Two strictly correlated electrons in a double dot

In continuous three-dimensional space, the density ρ is a sum of normalized Gaussians ∝ exp(−a|r − R|²) with centres R on the z axis: weight 1.1 with a = 1 at z = 0 and weight 0.9 with a = 1 at z = 4. At distance d the two electrons repel with 1/d. V is the least mean repulsion of any plan, a joint distribution of their positions with density ρ.

Bounds on V are rounded outwards (lower ones down, upper ones up). Percentages come from the printed numbers.

Let s be the distance from the z axis. Each electron has ⟨z⟩ = 1.8, a variance of 4.46 in z, and ⟨s²⟩ = 1.00. The mean d² is at most 4(4.46 + 1.00), which would need a fixed centre of mass. As 1/d is falling and convex in d², V ≥ 0.2139, which misses by 6.7% of V (in percentages, the best upper bound below stands for V). Independent electrons would repel by 0.527 (uncertified).

Putting them on opposite sides of the axis keeps ρ and maximizes d² = (z − z′)² + (s + s′)², which leaves a transport problem in the half-plane of (z, s). On a mesh, a plan that pairs cells gives an upper bound. A bilinear Kantorovich potential with u(r) + u(r′) ≤ 1/d everywhere gives V ≥ ∫ρu. Both allow for the curvature of 1/d, at most 2/d³, inside the cells, and for the density beyond the mesh.
cells | V ≥ | V ≤ | gap/V | time
18×6 | 0.2079 | 0.2315 | 10% | 0.2 s
30×10 | 0.2254 | 0.2300 | 2.0% | 0.5 s
48×16 | 0.22824 | 0.22952 | 0.56% | 2 s
72×24 | 0.22885 | 0.22935 | 0.22% | 23 s
108×36 | 0.229059 | 0.229269 | 0.092% | 210 s

Moving the dots, with their shapes fixed (72×24 cells):
centres | V ≥ | V ≤
0, 1 | 0.4102 | 0.4117
0, 2 | 0.3418 | 0.3428
0, 6 | 0.1695 | 0.1699

The rest is uncertified, from the finest mesh. For an electron at a given z, the table has the density per unit length, the mean number to its left, its partner's mean position and distance, u on and off the axis, and half the Hartree potential on the axis, which an independent partner would give. Only the potentials' slopes are comparable.
z | per length | number to the left | partner's z | distance | u, s = 0 | u, s = 0.9 | ½v_H
−1 | 0.23 | 0.09 | 2.9 | 4.3 | 0.128 | 0.120 | 0.55
−0.5 | 0.48 | 0.26 | 3.5 | 4.4 | 0.152 | 0.144 | 0.67
0 | 0.62 | 0.55 | 3.8 | 4.4 | 0.176 | 0.167 | 0.73
0.5 | 0.48 | 0.84 | 4.0 | 4.4 | 0.199 | 0.188 | 0.70
1 | 0.23 | 1.01 | 2.9 | 4.2 | 0.222 | 0.208 | 0.61
1.5 | 0.07 | 1.08 | −1.0 | 3.5 | 0.214 | 0.185 | 0.53
2 | 0.02 | 1.10 | −1.0 | 3.8 | 0.177 | 0.156 | 0.50
2.5 | 0.05 | 1.12 | −0.9 | 4.1 | 0.146 | 0.131 | 0.51
3 | 0.19 | 1.17 | −0.7 | 4.3 | 0.119 | 0.107 | 0.56
3.5 | 0.40 | 1.32 | −0.4 | 4.4 | 0.094 | 0.084 | 0.63
4 | 0.51 | 1.55 | −0.1 | 4.5 | 0.070 | 0.061 | 0.65
4.5 | 0.40 | 1.78 | 0.2 | 4.6 | 0.046 | 0.038 | 0.59
5 | 0.19 | 1.93 | 0.6 | 4.6 | 0.022 | 0.016 | 0.49

The plan has a correlation coefficient of −0.75 along the axis and −0.91 across it. Its mean d² is 19.41, against the limit of 21.8, and d has mean 4.393 and spread 0.33. With 1.10 electrons below z = 2, both lie on one side of it with probability 0.10; the least possible is 0.10, and independence gives 0.51.